A waveguide of width 2 with four bulges

x | 0 | 6 | 9 | 11 | 13 | 14 | 15 | 17 | 21 | 27 | 29 | 35 | 36
ceiling | 2 | 2 | 1 | −2 | 0 | 3 | 2 | 3 | 2 | 1 | 3 | 4 | 1
floor | 0 | −1 | −2 | −3 | −2 | −1 | 0 | 0 | 1 | 0 | 0 | 1 | −1

Two hard walls run straight between these heights, and level beyond them. Bound the eigenvalues λₙ of −∇² below the continuum.

Bounds are rounded outwards (lower ones down, upper ones up), and all levels with the potential V are rounded down. Gaps and percentages come from the printed numbers.

The continuum's edge is π²/4 = 2.467401. A cross-section of width w costs at least V = π²/w², so the lowest level of −f″ + Vf is a lower bound. Trial states f(x) times the local transverse ground state instead see W = V + (π²(a² + ab + b²)/3 + (a − b)²/4)/w², where a and b are the floor's and ceiling's slopes. So every level of −f″ + Wf is an upper bound (Born–Huang).

x | w | a, b | Ww²
0 to 6 | 2 to 3 | −1/6, 0 | 109π²/108 + 1/144 = 9.968
6 to 9 | 3 | −1/3, −1/3 | 10π²/9 = 10.97
9 to 11 | 3 to 1 | −1/2, −3/2 | 25π²/12 + 1/4 = 20.81
11 to 13 | 1 to 2 | 1/2, 1 | 19π²/12 + 1/16 = 15.69
13 to 14 | 2 to 4 | 1, 3 | 16π²/3 + 1 = 53.64
14 to 15 | 4 to 2 | 1, −1 | 4π²/3 + 1 = 14.16
15 to 17 | 2 to 3 | 0, 1/2 | 13π²/12 + 1/16 = 10.75
17 to 21 | 3 to 1 | 1/4, −1/4 | 49π²/48 + 1/16 = 10.14
21 to 27 | 1 | −1/6, −1/6 | 37π²/36 = 10.14
27 to 29 | 1 to 3 | 0, 1 | 4π²/3 + 1/4 = 13.41
29 to 35 | 3 | 1/6, 1/6 | 37π²/36 = 10.14
35 to 36 | 3 to 2 | −2, −3 | 22π²/3 + 1/4 = 72.63

At the energy edge − κ², the solution that decays on the left starts with f′/f = κ. By Sturm, a level lies lower exactly if f has a node or ends with f′/f < −κ. In unit steps, integrate with each step's least V at κ = 1.2, and with its largest W at κ = 1. The integration carries unrounded values.

to x | w there | least V | f′/f | largest W | f′/f
1 | 13/6 | 2.102 | 1.056 | 2.492 | 1.011
2 | 7/3 | 1.813 | 0.913 | 2.123 | 0.846
3 | 5/2 | 1.579 | 0.778 | 1.831 | 0.667
4 | 8/3 | 1.388 | 0.649 | 1.595 | 0.481
5 | 17/6 | 1.229 | 0.521 | 1.402 | 0.278
6 | 3 | 1.097 | 0.390 | 1.242 | 0.025
7 | 3 | 1.097 | 0.331 | 1.218 | −0.240
8 | 3 | 1.097 | 0.301 | 1.218 | −0.693
9 | 3 | 1.097 | 0.285 | 1.218 | −3.971
10 | 2 | 1.097 | 0.276 | 5.203 | node
11 | 1 | 2.467 | 1.071 | 20.812 | –
12 | 3/2 | 4.386 | 1.808 | 15.689 | –
13 | 2 | 2.467 | 1.245 | 6.973 | –
14 | 4 | 0.617 | 0.313 | 13.409 | –
15 | 2 | 0.617 | −0.121 | 3.540 | –
16 | 5/2 | 1.579 | 0.388 | 2.689 | –
17 | 3 | 1.097 | 0.330 | 1.721 | –
18 | 5/2 | 1.097 | 0.301 | 1.622 | –
19 | 2 | 1.579 | 0.613 | 2.534 | –
20 | 3/2 | 2.467 | 1.131 | 4.506 | –
21 | 1 | 4.386 | 1.811 | 10.138 | –
22 | 1 | 9.870 | 2.970 | 10.144 | –
23 | 1 | 9.870 | 2.974 | 10.144 | –
24 | 1 | 9.870 | 2.974 | 10.144 | –
25 | 1 | 9.870 | 2.974 | 10.144 | –
26 | 1 | 9.870 | 2.974 | 10.144 | –
27 | 1 | 9.870 | 2.974 | 10.144 | –
28 | 2 | 2.467 | 1.296 | 13.409 | –
29 | 3 | 1.097 | 0.602 | 3.352 | –
30 | 3 | 1.097 | 0.421 | 1.127 | –
31 | 3 | 1.097 | 0.346 | 1.127 | –
32 | 3 | 1.097 | 0.309 | 1.127 | –
33 | 3 | 1.097 | 0.289 | 1.127 | –
34 | 3 | 1.097 | 0.278 | 1.127 | –
35 | 3 | 1.097 | 0.272 | 1.127 | –
36 | 2 | 1.097 | 0.268 | 18.157 | –

The first ends above −1.2 with no node, so no level is below 1.027. The second has a node, so λ₁ ≤ 1.468. These and finer steps give these levels, where with V only the first is a bound:

step | levels with V | with W
1 | 1.199, 1.202, 1.245, 1.515, 1.619, 1.691, 2.014, 2.039, 2.4470 | 1.335, 1.451, 1.953, 1.958, 2.269, 2.4419
1/4 | 1.220, 1.278, 1.490, 1.581, 1.700, 1.893, 2.141, 2.147 | 1.315, 1.407, 1.868, 1.877, 1.935, 2.350
1/32 | 1.226, 1.288, 1.598, 1.605, 1.725, 1.987, 2.180, 2.185 | 1.310, 1.396, 1.849, 1.854, 1.857, 2.324

Cutting off a lead 1.5 widths down with a Robin wall of coefficient κ leaves a tail that costs at least its threshold minus κ². So λₙ is at least the smaller of that and the cut region's n-th level, which finite elements bound by Lehmann–Goerisch. The same functions, with tails that decay at the rate κ, give upper bounds. Binding is the edge minus the upper bound.

n | κ | lower | upper | binding/edge | gap/binding
1 | 1.08 | 1.29903 | 1.29905 | 47.4% | 0.0017%
2 | 1.04 | 1.38484 | 1.38485 | 43.9% | 0.00092%
3 | 0.8139 | 1.80469 | 1.80471 | 26.9% | 0.0030%
4 | 0.8104 | 1.81041 | 1.81042 | 26.6% | 0.0015%
5 | 0.7944 | 1.83606 | 1.83607 | 25.6% | 0.0016%
6 | 0.4202 | 2.29075 | 2.29076 | 7.16% | 0.0057%

Neumann cuts at x = 0 and 36 leave level 7 at or above 2.608, so exactly six levels lie below the edge. Of the binding energies of the first six, in steps of 1/32, V gives 106%, 109%, 131%, 131%, 118% and 272%, and W gives 99%, 99%, 93%, 93%, 97% and 81%. The stepped V also has two spurious levels.